The hyperfine ground state of an organic radical with 27 nuclei

A spin 1/2, S₁, has H = Σ A S₁·I (model values, MHz) with 6 × ¹H (I = 1/2, A = 40), 6 × ¹H (I = 1/2, A = 30), 1 × ¹H (I = 1/2, A = 5), 4 × ¹H (I = 1/2, A = 3), 4 × ¹⁴N (I = 1, A = −1) and 6 × ²H (I = 1, A = −24). Bound the lowest energy E₀.

Bounds are rounded outwards (lower ones down, upper ones up), term by term in the sums for δ. Errors come from the printed bounds.

E₀ is at least the sum of the minima of H's parts, and for spins a ≤ b a dot product lies between −a(b+1) and ab. Nucleus by nucleus, E₀ ≥ −6×40×(1/2)×(1/2 + 1) − 6×30×(1/2)×(1/2 + 1) − 5×(1/2)×(1/2 + 1) − 4×3×(1/2)×(1/2 + 1) − 4×1×(1/2)×1 − 6×24×(1/2)×1 = −401.75.

Call the groups' total spins S₂ to S₇. A star of bonds has no sign problem, so by Perron–Frobenius the ground state has each at its largest size, K = 6×1/2 = 3 for S₂, 6×1/2 = 3 for S₃, 1/2 for S₄, 4×1/2 = 2 for S₅, 4×1 = 4 for S₆ and 6×1 = 6 for S₇. Lieb–Mattis gives its total spin, S = |3 + 3 + 1/2 + 2 − 4 − 6 − 1/2| = 2. The collinear state gives E₀ ≤ −(1/2)×(40×3 + 30×3 + 5×1/2 + 3×2 + 1×4 + 24×6) = −183.25, and group by group E₀ ≥ −40×(1/2)×(3 + 1) − 30×(1/2)×(3 + 1) − 5×(1/2)×(1/2 + 1) − 3×(1/2)×(2 + 1) − 1×(1/2)×4 − 24×(1/2)×6 = −222.25.

Slice the couplings into nested layers, each with one coupling to a sum of spins S(…):
  10 S₁·S₂ ≥ −10×(1/2)×(3 + 1) = −20
  25 S₁·S(2,3) ≥ −25×(1/2)×(6 + 1) = −87.5
  2 S₁·S(2,3,4) ≥ −2×(1/2)×(13/2 + 1) = −7.5
  3 S₁·S(2,3,4,5) ≥ −3×(1/2)×(17/2 + 1) = −14.25
  −S₁·S₆ ≥ −1×(1/2)×4 = −2
  −24 S₁·S₇ ≥ −24×(1/2)×6 = −72
So E₀ ≥ −203.25.

The negative couplings give at least −74, and the positive ones can be treated better. For spin 1/2 and A > 0 the ground state has every group up and the central spin down, mixed with single flip-flops. Its energy is −ΣAK/2 − δ, where the secular equation reads δ = Σ A²K/(2ΣAK + 2δ − A). Here 2ΣAK = 437 and A²K = 40²×3 = 4800, 30²×3 = 2700, 5²×1/2 = 12.5, 3²×2 = 18. The right side falls with δ, so upper and lower bounds alternate, starting from half the largest A:
  δ ≤ 20 gives δ ≥ 4800/437 + 2700/447 + 12.5/472 + 18/474 ≥ 10.98 + 6.04 + 0.02 + 0.03 = 17.07
  δ ≥ 17.07 gives δ ≤ 4800/431.14 + 2700/441.14 + 12.5/466.14 + 18/468.14 ≤ 11.14 + 6.13 + 0.03 + 0.04 = 17.34
  δ ≤ 17.34 gives δ ≥ 4800/431.68 + 2700/441.68 + 12.5/466.68 + 18/468.68 ≥ 11.119 + 6.113 + 0.026 + 0.038 = 17.296
  δ ≥ 17.296 gives δ ≤ 4800/431.592 + 2700/441.592 + 12.5/466.592 + 18/468.592 ≤ 11.122 + 6.115 + 0.027 + 0.039 = 17.303
So E₀ ≥ −74 − (437/4 + 17.303) = −200.553.

From above, couple spins of sizes a and b to c (a ⊗ b → c), step by step. In a coupled state Sᵢ acts as gᵢS(X) (projection theorem), with g = 1 at first. Joining X to Y adds the energy G times the product S(X)·S(Y), where G = Σ A gᵢgⱼ over the bonds between them:
  Align S(2,3) to 6: g = 1/2.
  S₁ with S(2,3), 1/2 ⊗ 6 → 11/2: product (35.75 − 0.75 − 42)/2 = −3.5, G = 40×(1/2) + 30×(1/2) = 35, energy −122.5; g scales by (0.75 − 3.5)/35.75 = −1/13 and 14/13.
  S(1,2,3) with S₅, 11/2 ⊗ 2 → 15/2: product (63.75 − 35.75 − 6)/2 = 11, G = 3×(−1/13) = −3/13, energy −33/13; g scales by (35.75 + 11)/63.75 = 11/15 and 4/15.
  S(1,2,3,5) with S₇, 15/2 ⊗ 6 → 3/2: product (3.75 − 63.75 − 42)/2 = −51, G = −24×(−11/195) = 88/65, energy −4488/65; g scales by (63.75 − 51)/3.75 = 17/5 and −12/5.
  S(1,2,3,5,7) with S₄, 3/2 ⊗ 1/2 → 2: product (6 − 3.75 − 0.75)/2 = 0.75, G = 5×(−187/975) = −187/195, energy −187/260; g scales by (3.75 + 0.75)/6 = 3/4 and 1/4.
  S(1…5,7) with S₆, 2 ⊗ 4 → 2: product (6 − 6 − 20)/2 = −10, G = −1×(−187/1300) = 187/1300, energy −187/130.
So E₀ ≤ −122.5 − 33/13 − 4488/65 − 187/260 − 187/130 < −196.24, with S = 2.

Diagonalizing 7384 states certifies −198.96 ≤ E₀ ≤ −198.95 MHz. Measured from the upper end, and relative to the 15.7 that it gains below the collinear state, the errors are 1292% for nuclei, 148% for groups, 27% for layers, 10% for δ and 17% for the coupled state. At total Sᶻ = 2, ⟨Sᶻ⟩ ≈ 0.253 for S₁, −1.615 for S₂, −1.638 for S₃, −0.310 for S₄, −1.282 for S₅, 3.293 for S₆ and 3.298 for S₇, which add up to it apart from rounding.